Effective mass along ∇x from the ground state's density, in an orthorhombic lattice with space group Pbam

In the infinite continuum, H = −∇² + (∇²√ρ)/√ρ has ground state √ρ, where

ρ = 1 − 0.25 C₁ − 0.5 C₂ − 0.5 C₃
C₁ = cos z
C₂ = cos x cos y
C₃ = sin x sin 2y cos z

The coordinates are the phases of the reciprocal basis vectors, in which ∇² = ∂x² + 0.75∂y² + 1.25∂z². For small k along ∇x the lowest band is φ|k|². Bound φ = m/m*, which is also a mean-field condensate's superfluid fraction at this density.

Bounds are rounded outwards (lower ones down, upper ones up). Percentages come from the printed numbers.

For periodic u, the state √ρ exp(iκ(x + u)) has energy κ²J, where J = ⟨ρ|∇(x + u)|²⟩ is a mean over the cell. The best u is exact to order κ², so φ = min J. Subdividing the cell proves 0.12 ≤ ρ ≤ 1.88, so φ ≥ 0.12. By Cauchy–Schwarz, any conserved current also gives a lower bound. A uniform one gives φ ≥ 1/⟨1/ρ⟩ ≥ 0.82, and straight streamlines (Leggett) the mean of each line's harmonic mean, φ ≥ 0.89. At fixed x, ρ averages to 1, so no u(x) improves on φ ≤ 1.

Any u has a residual r = ∇·ρ∇(x + u), and correcting it would lower J by exactly ⟨r (−∇·ρ∇)⁻¹ r⟩. Replacing ρ there by its extremes puts the minimum between J − R/0.12 and J − R/1.88, where R = ⟨r (−∇²)⁻¹ r⟩. These 14 waves are needed, with −∇²f = tf:

wave | t | mean square
f₁ = sin x cos y | 1.75 | 1/4
f₂ = cos x sin 2y cos z | 5.25 | 1/8
f₃ = sin y cos z | 2 | 1/4
f₄ = sin x cos y cos z | 3 | 1/8
f₅ = sin 2x | 4 | 1/2
f₆ = cos x sin 2y | 4 | 1/4
f₇ = cos 2x sin y cos z | 6 | 1/8
f₈ = sin 2x cos 2y | 7 | 1/4
f₉ = sin 3y cos z | 8 | 1/4
f₁₀ = sin 2x cos 2z | 9 | 1/4
f₁₁ = cos x sin 2y cos 2z | 9 | 1/8
f₁₂ = cos 2x sin 3y cos z | 12 | 1/8
f₁₃ = sin 2x cos 4y | 16 | 1/4
f₁₄ = sin 2x cos 4y cos 2z | 21 | 1/8

∇x·∇C₁ = 0, ∇x·∇C₂ = −f₁ and ∇x·∇C₃ = f₂. So u = 0 has r = 0.5 f₁ − 0.5 f₂ and R = 0.5²×(1/4)/1.75 + 0.5²×(1/8)/5.25 ≈ 0.04167, giving 0.652 ≤ φ ≤ 0.978, which gains nothing from below. Next vary u in f₁ and f₂.

−∇·(C₁∇f₁) = (7/4) f₄
−∇·(C₂∇f₁) = (1/2) f₅ + (7/8) f₈
−∇·(C₃∇f₁) = −(3/16) f₃ − (5/16) f₇ + (9/16) f₉ − (17/16) f₁₂
−∇·(C₁∇f₂) = 2 f₆ + (13/4) f₁₁
−∇·(C₂∇f₂) = (11/16) f₃ + (19/16) f₇ + (23/16) f₉ + (31/16) f₁₂
−∇·(C₃∇f₂) = (1/4) f₅ + (9/16) f₁₀ − f₁₃ − (21/16) f₁₄

With coefficients c₁ and c₂, J = 1 − 0.25 c₁ + 0.125 c₂ + 0.4375 c₁² + 0.65625 c₂². Near its minimum, u = 0.29 f₁ − 0.1 f₂ has J ≈ 0.9584 and
r = −0.0075 f₁ + 0.025 f₂ − 0.0615625 f₃ + 0.126875 f₄ + 0.06 f₅ − 0.05 f₆ − 0.1046875 f₇ + 0.126875 f₈ + 0.0096875 f₉ − 0.028125 f₁₀ − 0.08125 f₁₁ − 0.2509375 f₁₂ + 0.05 f₁₃ + 0.065625 f₁₄.
Then R ≈ 0.00341 (its largest parts being 20% from f₄, 19% from f₁₂ and 17% from f₈), so 0.929 ≤ φ ≤ 0.957. The best u has the symmetry of ∇x·∇ρ, and all such waves up to a cutoff give:

symmetrized waves in u | J ≤ | φ ≥ | φ ≤ | width/(1 − φ) | time
9 with t ≤ 5.25 | 0.957 | 0.941 | 0.956 | 33% | 1 ms
20 with t ≤ 9 | 0.9555 | 0.9474 | 0.9550 | 17% | 1 ms
45 with t ≤ 17 | 0.9544 | 0.9531 | 0.9543 | 2.6% | 2 ms
100 with t ≤ 29.25 | 0.95413 | 0.95388 | 0.95411 | 0.50% | 2 ms
221 with t ≤ 51 | 0.954080 | 0.954042 | 0.954078 | 0.078% | 6 ms
487 with t ≤ 87.75 | 0.9540715 | 0.9540679 | 0.9540713 | 0.0074% | 19 ms

So 1.0481396 ≤ m*/m ≤ 1.0481435. Second order in ρ − 1 gives 1 − 0.04167, which is provably too high, by about 9.3% of 1 − φ. Along ∇y, φ lies in [0.9508, 0.9509], so that direction is heavier. Along ∇z, φ lies in [0.9579, 0.9580], so that direction is lighter.

Changing the modulation gives:

ρ | second order | certified φ
1 − 0.125 C₁ − 0.25 C₂ − 0.25 C₃ | 0.9896 | [0.9893, 0.9894]
1 − 0.5 C₂ − 0.5 C₃ | 0.9583 | [0.9556, 0.9557]
1 − 0.25 C₁ − 0.5 C₃ | 0.9940 | [0.9936, 0.9937]
1 − 0.25 C₁ − 0.5 C₂ | 0.9643 | [0.9620, 0.9621]